Lower bounds from smaller clusters, for t μ⁺ p̄ μ⁻

Four point charges move in continuous three-dimensional space, with H = Σ pᵢ²/2mᵢ + Σᵢ<ⱼ qᵢqⱼ/rᵢⱼ and ħ = 1. Particles 1 to 4 are t, p̄, μ⁺, μ⁻, with charges +1, −1, +1, −1 and masses 26.58, 8.88, 1, 1 in muon masses, so that energies are in muonic hartree. Only Coulomb forces act, and nothing decays. E is the bottom of the spectrum, at zero total momentum. Labels such as 12 name groups of particles. Bound E by splitting H.

Bounds are rounded outwards (lower ones down, upper ones up). Gaps, and percentages of them, come from the printed numbers.

If H is split into pieces, E is at least the sum of their ground energies. An attraction −g/r with kinetic energy νk²/2, where the momentum k is conjugate to the separation, has the ground energy −g²/(2ν). An isolated pair has ν = 1/mᵢ + 1/mⱼ:
attracting pairs | g | ν | energy alone
12 | 1 | 1/26.58 + 1/8.88 | −3.328
14 | 1 | 1/26.58 + 1 | −0.4819
23 | 1 | 1/8.88 + 1 | −0.4494
34 | 1 | 2 | −0.25

Drop the repulsions (13, 24) and divide each particle's kinetic energy equally among its attractions. Rounded down, the pairs get ν₁₂ = 0.07511; ν₁₄ = 0.5188; ν₂₃ = 0.5563; ν₃₄ = 1, so E ≥ −½[1/0.07511 + 1/0.5188 + 1/0.5563 + 1/1] ≥ −9.020. Better, particle 1 gives all to 12; 2 gives all to 12; 3 gives 0.67 to 23 and 0.33 to 34; 4 gives 0.67 to 14 and 0.33 to 34. Then ν₁₂ = 0.1502; ν₁₄ = ν₂₃ = 0.67; ν₃₄ = 0.66, and E ≥ −½[1/0.1502 + 2 × 1/0.67 + 1/0.66] ≥ −5.580.

At zero total momentum p₁ can be eliminated, and any combination Σcₙpₙ with cⱼ − cᵢ = 1 (and c₁ = 0) is conjugate to the separation of i and j. A semidefinite program picks
k₁₂ = p₂ + 0.355p₃ + 0.235p₄, ν₁₂ = 0.1496
k₁₄ = 0.009p₂ + 0.185p₃ + p₄, ν₁₄ = 0.765
k₂₃ = −0.024p₂ + 0.976p₃ + 0.171p₄, ν₂₃ = 0.777
k₃₄ = −0.003p₂ − 0.506p₃ + 0.494p₄, ν₃₄ = 0.983
To three decimals, Σνk² is 0.15p₂² + 1.037p₃² + 1.036p₄² + 0.075p₂·p₃ + 0.075p₂·p₄ + 0.076p₃·p₄, and twice the kinetic energy is 0.15p₂² + 1.038p₃² + 1.038p₄² + 0.075p₂·p₃ + 0.075p₂·p₄ + 0.075p₃·p₄. Unrounded, the latter minus the former is positive semidefinite. So E ≥ −½[1/0.1496 + 1/0.765 + 1/0.777 + 1/0.983] ≥ −5.148.

A triple can also keep part of a repulsion. Each takes a positive part of the kinetic form, which fixes its three ν (rounded here, with their shares of the isolated values; the rest of each is spent in triples that lack that pair). Its energy is at least inf (hφ)/φ for its Hamiltonian h and any φ > 0 (Barta). Here log φ is a polynomial of 255 terms in compactified distances, and Bernstein expansions verify the infimum. With optimized shares:
124: potential −0.45/r₁₂ − 0.89/r₁₄ + 0.87/r₂₄, with ν₁₂ = 0.06761 (45%), ν₁₄ = 0.30948 (30%), ν₂₄ = 0.24510 (22%). Its pair 12 alone would have −1.498, and the triple is above −1.5023.
123: potential −0.55/r₁₂ − 0.88/r₂₃ + 0.88/r₁₃, with ν₁₂ = 0.08263 (55%), ν₂₃ = 0.25168 (23%), ν₁₃ = 0.11229 (11%). Its pair 12 alone would have −1.830, and the triple is above −1.8339.
234: potential −0.12/r₂₃ − 0.5/r₃₄ + 0.13/r₂₄, with ν₂₃ = 0.4317 (39%), ν₃₄ = 1.0000 (50%), ν₂₄ = 0.1878 (17%). Its pair 34 alone would have −0.1250, and the triple is above −0.1253.
134: potential −0.11/r₁₄ − 0.5/r₃₄ + 0.12/r₁₃, with ν₁₄ = 0.4280 (41%), ν₃₄ = 1.0000 (50%), ν₁₃ = 0.1841 (18%). Its pair 34 alone would have −0.1250, and the triple is above −0.1253.
So E ≥ −1.5023 − 1.8339 − 0.1253 − 0.1253 ≥ −3.587.

Alternatively, keep all six forces. At each distance R of its nuclei, a hydrogen molecule's electrons lie above the clamped curve W(R), which includes 1/R and is bounded below separately. Let −ε(s) be the resulting lower bound on the nuclear motion sk²/2 + W, so that ε(0) = 1.1746. Let 2 and 4 play the molecule's electrons, with an inverse mass of at least a = 0.1126, and keep only the relative motion of 1 and 3, whose inverse masses, rounded down, add up to ν = 1.03762. Scaling gives s = ν/a ≥ 9.2, and E ≥ −ε/a = −1.0118/0.1126 ≥ −8.986. Better, give a share θ of the whole potential to this molecule, with a = 0.1126, and the rest to a second, of opposite charges, in which 1 and 3 play the electrons, with inverse mass b = 0.03762. What is left lets the nuclei vibrate with s = (1.03762 − 2b)/a ≥ 8.5 and (1.1126 − 2a)/b ≥ 23. So E ≥ −1.0118θ²/a − 1.0118(1 − θ)²/b, whose maximum, near θ = 0.750, is at least −6.736. The value ε = 1.0118 isn't set by the well, but is all that is proved about W beyond R = 170.

From above, the separately calculated fragments 12 + 34 give E ≤ −3.578, which 200 correlated Gaussians don't improve. Relative to that energy:
pieces | E ≥ | gap | seconds
pairs, equal shares | −9.020 | 152% | –
pairs, tuned shares | −5.580 | 56% | –
pairs, mixed momenta | −5.148 | 44% | 0.06
triples | −3.587 | 0.25% | 78
one hydrogen molecule | −8.986 | 151% | –
two hydrogen molecules | −6.736 | 88% | –
Thus −3.587 ≤ E ≤ −3.578, from the row for triples. Triples close 99% of the gap that pairs leave.

The rest is uncertified. The triples' own trial energies add up to −3.578, so all of their gap could come from bounding them, and not from the splitting. With the repulsions dropped, the best triples would give about −5.08. The last column is the loss, relative to |E|, of the best splitting without that triple and its copies.
triple | loss without it
124 | 10%
123 | 10%
234 | under 0.5%
134 | under 0.5%